Exactly solvable pieces for the spin-5/2 Heisenberg model on a modulated diamond lattice, J = (1, 3/4)

Spins 5/2 sit on an infinite diamond lattice with a periodic pattern of couplings. Its 3D cell has eight sites (A1 to A4, B1 to B4), and B2(−1,0,0) is B2 shifted by (−1,0,0) cells. Each cell's 16 bonds form two symmetry classes:
class 1, J₁ = 1: A1–B1, A1–B2, A2–B1, A2–B2(−1,0,0), A3–B3, A3–B4(0,0,1), A4–B3(0,−1,−1), A4–B4 (making chains)
class 2, J₂ = 3/4: A1–B3(0,−1,0), A1–B4(1,0,1), A2–B3(−1,0,−1), A2–B4, A3–B1, A3–B2(−1,1,0), A4–B1(0,−1,0), A4–B2 (making chains)
H = Σ J Sᵢ·Sⱼ counts each bond once, with ħ = 1. Bound the ground-state energy per site, e.

Decimal bounds are rounded outwards (lower ones down, upper ones up). Gaps and percentages come from the printed numbers.

Let cₖ be the mean of ⟨S·S⟩ over class k. The classes have 1 and 1 bonds per site, so e = c₁ + (3/4)c₂. An operator inequality on a small piece, averaged over its symmetry copies, constrains c₁ and c₂ in any state. Minimizing e under such constraints gives a lower bound. A piece's sites are numbered as listed, and a sum of spins shares its letter with its quantum number.

Single bonds allow −35/4 ≤ c₁, c₂ ≤ 25/4, so e ≥ −245/16, with the optimum c = (−35/4, −35/4).

Stars.
(a) On the three-arm star {A1, B1, B2, B3(0,−1,0)}, K = S₂+S₃+S₄ and T = S₁+K give S₁·K = (1/2)T(T+1) − (1/2)K(K+1) − 35/8, with minimum −85/4 at (K, T) = (15/2, 5) (next −75/4 at (13/2, 4), then −65/4 at (11/2, 3)). Its bonds 1–2, 1–3 (class 1) and 1–4 (class 2) give 2c₁ + c₂ ≥ −85/4, which the last optimum's −105/4 violates.
(b) On the four-arm star {A1, B1, B2, B3(0,−1,0), B4(1,0,1)}, K = S₂+S₃+S₄+S₅ and T = S₁+K give S₁·K = (1/2)T(T+1) − (1/2)K(K+1) − 35/8, with minimum −55/2 at (K, T) = (10, 15/2) (next −25 at (9, 13/2), then −45/2 at (8, 11/2)). Its bonds 1–2, 1–3 (class 1) and 1–4, 1–5 (class 2) give 2c₁ + 2c₂ ≥ −55/2, which the last optimum's −35 violates.
By (a) and (b), e = (1/4)(2c₁ + c₂) + (1/4)(2c₁ + 2c₂) ≥ −85/16 − 55/8 = −195/16, now at c = (−15/2, −25/4).

Trial states give upper bounds.
Put B1, B2, B3 and B4 down and A1, A2, A3 and A4 up in every cell. Then 8 of 8 and 8 of 8 bonds are antiparallel, so c = (−25/4, −25/4) and e ≤ −175/16 = −10.9375.
On each antiparallel bond, with i up and j down, now apply exp(−2iθ SˣᵢSʸⱼ), and write s = sin θ, u = cos θ. These gates commute, and a partner of spin S shortens a site's mean spin by u^(2S). Summing 2S over a site's partners gives m = 20. With g = uᵐ⁻¹, a gated bond's ⟨S·S⟩ is multiplied by gᵢgⱼ + s(gᵢ + gⱼ):
  c₁ = −(25/4)u³⁸ − (25/2)su¹⁹
  c₂ = −(25/4)u³⁸ − (25/2)su¹⁹
At s = 0.05, c ≈ (−6.5700, −6.5700) and e ≤ −11.4975.

Each row keeps the pieces above it, except in the last column. Gaps run from the exact fractions above to the −11.4975 of the gated state, relative to its magnitude.
pieces added | inequalities kept for these pieces (the strongest for each left side) | e ≥ | gap | e ≥ from these and single bonds
single bonds | 4 | −15.3125 | 33% | −15.3125
stars | 5 | −12.1875 | 6.0% | −12.1875
Of the inequalities kept in all rows together, three aren't printed above, as no bound in the table needs them.

So −12.1875 ≤ e ≤ −11.4975. The gated state leaves slack 1.5400 in (a) and 1.2200 in (b). Multiplied by 1/4 and 1/4, that is 56% and 44% of the gap of 0.6900. With e ≤ −11.4975, the inequalities above force c₁ ≤ −4.935; c₂ ≤ −3.663.

Varying J₂ alone also uses:
  2c₁ ≥ −15, from equal weights on the two-arm star {A1, B1, B2}
  c₁ + 2c₂ ≥ −85/4, from equal weights on the three-arm star {A1, B1, B3(0,−1,0), B4(1,0,1)}
The bound is then a broken line:
J₂ | optimal c | e ≥
0 to 1 | (−15/2, −25/4) | −15/2 − (25/4)J₂
1 to 2 | (−25/4, −15/2) | −25/4 − (15/2)J₂